Rotating before bounding: six Majorana fermions with eight couplings

The γᵢ are Hermitian, with γᵢγⱼ + γⱼγᵢ = 2δᵢⱼ, and act on 8 states, of both fermion parities. A string is a Hermitian product such as iγ₁γ₂, and squares to 1. Enclose the lowest eigenvalue E₀ of
  (a) H = iγ₁γ₄ − iγ₃γ₅ − iγ₃γ₆ + γ₁γ₂γ₃γ₄ + γ₁γ₂γ₃γ₆ + γ₁γ₂γ₅γ₆ + γ₁γ₃γ₄γ₅ + γ₂γ₃γ₄γ₅
  (b) H = −iγ₁γ₄ + 2iγ₃γ₅ − 2iγ₃γ₆ − 2γ₁γ₂γ₃γ₄ − γ₁γ₂γ₃γ₆ − γ₁γ₂γ₅γ₆ + γ₁γ₃γ₄γ₅ − γ₂γ₃γ₄γ₅

Bounds, including intermediate ones, are rounded outwards (lower ones down, upper ones up). Percentages come from the rounded numbers as printed.

(a) A sum Σ aP of mutually anticommuting strings squares to Σ a², so it is at least −√(Σ a²). Splitting the terms into such groups,
  γ₁γ₂γ₃γ₄ + γ₁γ₃γ₄γ₅ + γ₂γ₃γ₄γ₅ − iγ₃γ₆ ≥ −√(1 + 1 + 1 + 1) = −2
  −iγ₃γ₅ + γ₁γ₂γ₃γ₆ + γ₁γ₂γ₅γ₆ ≥ −√(1 + 1 + 1) = −√3
  iγ₁γ₄ ≥ −1
and E₀ ≥ −3 − √3 ≥ −4.7321.

A unitary U = exp(iθG/2) keeps the spectrum but changes this bound, so G and θ can be chosen to improve it. A string P that anticommutes with G becomes U†PU = cP + i·sPG, where c = cos θ and s = sin θ. G = γ₂γ₄γ₅γ₆ with c = 0.6, s = −0.8 sends
  iγ₁γ₄ → (3i/5)γ₁γ₄ − 0.8γ₁γ₂γ₅γ₆, −iγ₃γ₅ → −(3i/5)γ₃γ₅ + 0.8γ₂γ₃γ₄γ₆, −iγ₃γ₆ → −(3i/5)γ₃γ₆ − 0.8γ₂γ₃γ₄γ₅, γ₁γ₂γ₅γ₆ → 0.6γ₁γ₂γ₅γ₆ + (4i/5)γ₁γ₄, γ₂γ₃γ₄γ₅ → 0.6γ₂γ₃γ₄γ₅ − (4i/5)γ₃γ₆
and gives H′ = (7i/5)γ₁γ₄ − 0.2γ₁γ₂γ₅γ₆ − (3i/5)γ₃γ₅ + 0.8γ₂γ₃γ₄γ₆ − (7i/5)γ₃γ₆ − 0.2γ₂γ₃γ₄γ₅ + γ₁γ₂γ₃γ₄ + γ₁γ₂γ₃γ₆ + γ₁γ₃γ₄γ₅.
G = γ₁γ₂γ₄γ₅ with c = 0.96, s = −0.28 sends
  −0.2γ₁γ₂γ₅γ₆ → −0.192γ₁γ₂γ₅γ₆ + (7i/125)γ₄γ₆, −(3i/5)γ₃γ₅ → −(72i/125)γ₃γ₅ + 0.168γ₁γ₂γ₃γ₄, −0.2γ₂γ₃γ₄γ₅ → −0.192γ₂γ₃γ₄γ₅ + (7i/125)γ₁γ₃, γ₁γ₂γ₃γ₄ → 0.96γ₁γ₂γ₃γ₄ + (7i/25)γ₃γ₅, γ₁γ₃γ₄γ₅ → 0.96γ₁γ₃γ₄γ₅ + (7i/25)γ₂γ₃
and gives H″ = (7i/5)γ₁γ₄ − 0.192γ₁γ₂γ₅γ₆ + (7i/125)γ₄γ₆ − (37i/125)γ₃γ₅ + 1.128γ₁γ₂γ₃γ₄ + 0.8γ₂γ₃γ₄γ₆ − (7i/5)γ₃γ₆ − 0.192γ₂γ₃γ₄γ₅ + (7i/125)γ₁γ₃ + γ₁γ₂γ₃γ₆ + 0.96γ₁γ₃γ₄γ₅ + (7i/25)γ₂γ₃.

Grouping again,
  (7i/125)γ₁γ₃ + (7i/25)γ₂γ₃ − (37i/125)γ₃γ₅ − 0.192γ₁γ₂γ₅γ₆ ≥ −0.454
  (7i/5)γ₁γ₄ + γ₁γ₂γ₃γ₆ + 0.8γ₂γ₃γ₄γ₆ ≥ −1.898
  1.128γ₁γ₂γ₃γ₄ + 0.96γ₁γ₃γ₄γ₅ − 0.192γ₂γ₃γ₄γ₅ − (7i/5)γ₃γ₆ + (7i/125)γ₄γ₆ ≥ −2.048
so E₀ ≥ −4.4.

For an upper bound, use the original H and start from the uniform mixture with iγ₁γ₄ = −1, iγ₃γ₅ = 1. Apply U in turn for
  G = iγ₅γ₆, c₁ = 15/17, s₁ = 8/17
  G = γ₁γ₂γ₃γ₅, c₂ = 15/17, s₂ = −8/17
  G = γ₁γ₂γ₅γ₆, c₃ = 12/13, s₃ = −5/13
  G = γ₁γ₂γ₄γ₅, c₄ = 12/13, s₄ = 5/13
Only products of the fixed strings have nonzero means in the starting state, so ⟨iγ₁γ₄⟩ = −c₂c₃ = −180/221, ⟨iγ₃γ₅⟩ = c₁c₃c₄ = 2160/2873, ⟨iγ₃γ₆⟩ = s₁c₂c₃ = 1440/3757, ⟨γ₁γ₂γ₃γ₄⟩ = −c₁c₃s₄ = −900/2873, ⟨γ₁γ₂γ₃γ₆⟩ = c₁s₃ = −75/221, ⟨γ₁γ₂γ₅γ₆⟩ = s₁s₂c₄ = −768/3757, ⟨γ₁γ₃γ₄γ₅⟩ = −c₁c₂c₄ = −2700/3757, ⟨γ₂γ₃γ₄γ₅⟩ = s₂c₄ = −96/221. This gives ⟨H⟩ = −180/221 − 2160/2873 − 1440/3757 − 900/2873 − 75/221 − 768/3757 − 2700/3757 − 96/221 ≤ −3.9596.

Hence −4.4 ≤ E₀ ≤ −3.9596, a gap of 11% of the trial energy's depth below the spectrum's mean (at 0). Numerically (uncertified) E₀ ≈ −4.1781, so the lower bound has 50% of the slack.

(b) Grouping the terms,
  −iγ₁γ₄ − γ₁γ₂γ₃γ₆ − γ₁γ₂γ₅γ₆ ≥ −√(1 + 1 + 1) = −√3
  −2γ₁γ₂γ₃γ₄ + 2iγ₃γ₅ − 2iγ₃γ₆ ≥ −√(4 + 4 + 4) = −2√3
  γ₁γ₃γ₄γ₅ − γ₂γ₃γ₄γ₅ ≥ −√(1 + 1) = −√2
and E₀ ≥ −√2 − 3√3 ≥ −6.6104.

G = γ₁γ₂γ₄γ₅ with c = 0.6, s = 0.8 sends
  2iγ₃γ₅ → (6i/5)γ₃γ₅ + 1.6γ₁γ₂γ₃γ₄, −2γ₁γ₂γ₃γ₄ → −1.2γ₁γ₂γ₃γ₄ + (8i/5)γ₃γ₅, −γ₁γ₂γ₅γ₆ → −0.6γ₁γ₂γ₅γ₆ − (4i/5)γ₄γ₆, γ₁γ₃γ₄γ₅ → 0.6γ₁γ₃γ₄γ₅ − (4i/5)γ₂γ₃, −γ₂γ₃γ₄γ₅ → −0.6γ₂γ₃γ₄γ₅ − (4i/5)γ₁γ₃
and gives H′ = −iγ₁γ₄ + (14i/5)γ₃γ₅ + 0.4γ₁γ₂γ₃γ₄ − 2iγ₃γ₆ − γ₁γ₂γ₃γ₆ − 0.6γ₁γ₂γ₅γ₆ − (4i/5)γ₄γ₆ + 0.6γ₁γ₃γ₄γ₅ − (4i/5)γ₂γ₃ − 0.6γ₂γ₃γ₄γ₅ − (4i/5)γ₁γ₃.

Grouping again,
  −(4i/5)γ₁γ₃ − (4i/5)γ₂γ₃ + (14i/5)γ₃γ₅ − 2iγ₃γ₆ − 0.6γ₁γ₂γ₅γ₆ ≥ −3.672
  −iγ₁γ₄ − γ₁γ₂γ₃γ₆ − (4i/5)γ₄γ₆ ≥ −1.625
  0.4γ₁γ₂γ₃γ₄ + 0.6γ₁γ₃γ₄γ₅ − 0.6γ₂γ₃γ₄γ₅ ≥ −0.939
so E₀ ≥ −6.236.

For an upper bound, use the original H and start from the uniform mixture with iγ₁γ₄ = iγ₃γ₆ = 1. Apply U in turn for
  G = iγ₅γ₆, c₁ = 3/5, s₁ = 4/5
  G = γ₁γ₂γ₄γ₆, c₂ = 21/29, s₂ = −20/29
  G = γ₂γ₃γ₄γ₆, c₃ = 24/25, s₃ = 7/25
Then ⟨iγ₁γ₄⟩ = c₃ = 24/25, ⟨iγ₃γ₅⟩ = −s₁c₃ = −96/125, ⟨iγ₃γ₆⟩ = c₁c₂ = 63/145, ⟨γ₁γ₂γ₃γ₄⟩ = −c₁s₂c₃ = 288/725, ⟨γ₁γ₂γ₃γ₆⟩ = s₃ = 7/25, ⟨γ₁γ₂γ₅γ₆⟩ = ⟨γ₂γ₃γ₄γ₅⟩ = 0, ⟨γ₁γ₃γ₄γ₅⟩ = −s₁ = −4/5. This gives ⟨H⟩ = −24/25 + 2·(−96/125) − 2·(63/145) − 2·(288/725) − 7/25 − 4/5 ≤ −5.2394.

Hence −6.236 ≤ E₀ ≤ −5.2394, a gap of 19% of the trial energy's depth below the spectrum's mean (at 0). Numerically E₀ ≈ −5.7443, so the upper bound has 51% of the slack.